Handy–Bessis bounds for the potential −2.4x² − x on 0 < x < 3

A particle is held in 0 < x < 3 by hard walls, where ψ = 0. It has H = p² + V, with V = −2.4x² − x and ħ = 2m = 1. Bound the lowest level, E₀.

Bounds, including derived ones, are rounded outwards (lower ones down, upper ones up). Widths and widening factors come from the printed numbers.

The lowest state has no node, so μₜ = ∫xᵗψ dx are the moments of a positive measure. For a test function h, (H − E)h = R with
  R = −h″ + (−2.4x² − x − E)h.
At E = E₀, ∫Rψ dx = −σ₋h(0) − σ₊h(3), where σ₋ = |ψ′| at x = 0 and σ₊ = |ψ′| at x = 3. Taking h = xᵗ gives
  −2.4μₜ₊₂ − μₜ₊₁ − Eμₜ − t(t − 1)μₜ₋₂ + σ₋δₜ₀ + σ₊·3ᵗ = 0
With μ₀ = 1, in terms of E, μ₁, μ₂ and μ₃,
  σ₊ = (5Eμ₁ + 5μ₂ + 12μ₃)/15
  σ₋ = (15E + 15μ₁ − 5Eμ₁ + 31μ₂ − 12μ₃)/15
  μ₄ = (−10 + 15Eμ₁ + 15μ₂ − 5Eμ₂ + 31μ₃)/12
  μ₅ = (50 − 360μ₁ + 465Eμ₁ + 465μ₂ + 25Eμ₂ + 1141μ₃ − 60Eμ₃)/144

Their Hankel matrix must be positive, also when weighted by 3x − x². For instance,
  μ₂μ₄ − μ₃² = (−10μ₂ + 15Eμ₁μ₂ + 15μ₂² − 5Eμ₂² + 31μ₂μ₃ − 12μ₃²)/12 ≥ 0
Where that fails, some h has R > 0 and is not negative at a wall, which the integral above forbids at E₀. At E = −13,
  h = −x⁴ + 23x² − 55x + 39.1
  h″ = −12x² + 46
  R = 2.4x⁶ + x⁵ − 68.2x⁴ + 109x³ + 272.16x² − 754.1x + 462.3
R is positive for 0 < x < 3, with minimum 0.45 at x ≈ 2.55. As h > 0 too, the local energy E + R/h exceeds E, and E₀ > −13 (Barta).
At E = −10,
  h = −x⁶ + 10x⁵ − 37.5x⁴ + 66x³ − 55x² + 15.4x + 3.35
  h″ = −30x⁴ + 200x³ − 450x² + 396x − 110
  R = 2.4x⁸ − 23x⁷ + 70x⁶ − 20.9x⁵ − 279x⁴ + 478.04x³ − 123.44x² − 245.35x + 143.5
R is positive for 0 < x < 3, with minimum 0.16 at x ≈ 2.17. Here h(0) = 3.35 and h(3) = 0.05, and h changes sign at x ≈ 1.55 and just inside the wall. Kept only where h < 0, so that hR < 0, the test function is a trial state of energy below E, so E₀ < −10.
At E = −11.2,
  h = −x⁸ + 6x⁷ − 65x⁵ + 158x⁴ − 140x³ + 16x² + 22.6x + 4.3
  h″ = −56x⁶ + 252x⁵ − 1300x³ + 1896x² − 840x + 32
  R = 2.4x¹⁰ − 13.4x⁹ − 17.2x⁸ + 223.2x⁷ − 258.2x⁶ − 802x⁵ + 1871.2x⁴ − 338.24x³ − 1749.72x² + 1088.82x + 16.16
R is positive for 0 < x < 3, with minimum 0.36 at x ≈ 2.14. Here h(0) = 4.3 and h(3) = 0.1, and h changes sign at x ≈ 1.04 and just inside the wall, so E₀ < −11.2.
The table has the best bounds found as more moments are used, each with an exactly checked h. Diagonalization guides the search for E. The interval's width is relative to the first excitation energy, E₁ − E₀ ≈ 7.94.

moments up to | matrix size | E₀ | width | seconds
x² | 2 | ≥ −24.7 | — | 0.04
x⁴ | 3 | ≥ −18.1 | — | 0.04
x⁶ | 4 | [−12.6, −3.2] | 1.2 | 0.05
x⁸ | 5 | [−12.1, −10.5] | 0.20 | 0.06
x¹⁰ | 6 | [−11.54, −11.26] | 0.035 | 0.05
x¹² | 7 | [−11.392, −11.351] | 0.0052 | 0.06
x¹⁴ | 8 | [−11.3768, −11.3707] | 7.7×10⁻⁴ | 0.07
x¹⁶ | 9 | [−11.37433, −11.37398] | 4.4×10⁻⁵ | 0.09
x²⁰ | 11 | [−11.3741320, −11.3741307] | 1.6×10⁻⁷ | 0.1

With moments up to x¹⁰: leaving out the matrix weighted by 3x − x² widens the interval to [−12.0, −11.26], by a factor of 2.6.

Let E* be the lowest level for V = −2.4x² − 0.5x. With test functions h,
  R = −h″ + (−2.4x² − 0.5x − E)h
  −2.4μₜ₊₂ − 0.5μₜ₊₁ − Eμₜ − t(t − 1)μₜ₋₂ + σ₋δₜ₀ + σ₊·3ᵗ = 0
  σ₊ = (10Eμ₁ + 5μ₂ + 24μ₃)/30
  σ₋ = (30E + 15μ₁ − 10Eμ₁ + 67μ₂ − 24μ₃)/30
  μ₄ = (−20 + 30Eμ₁ + 15μ₂ − 10Eμ₂ + 67μ₃)/24
At E = −12,
  h = −x⁴ + 20x² − 42x + 27.05
  h″ = −12x² + 40
  R = 2.4x⁶ + 0.5x⁵ − 60x⁴ + 90.8x³ + 208.08x² − 517.525x + 284.6
R is positive for 0 < x < 3, with minimum 0.30 at x ≈ 2.57. Also h > 0, so E* > −12.
At E = −9,
  h = −x⁶ + 10x⁵ − 37.6x⁴ + 67x³ − 58x² + 18.4x + 2.43
  h″ = −30x⁴ + 200x³ − 451.2x² + 402x − 116
  R = 2.4x⁸ − 23.5x⁷ + 76.24x⁶ − 52x⁵ − 202.7x⁴ + 387.84x³ − 85.832x² − 237.615x + 137.87
R is positive for 0 < x < 3, with minimum 0.28 at x ≈ 2.11. Here h(0) = 2.43 and h(3) = 0.03, and h changes sign at x ≈ 1.45 and just inside the wall, so E* < −9.
Moments up to x²⁰ put E* in [−10.22393333, −10.2239322], and E* − E₀ in [1.15019737, 1.15019980].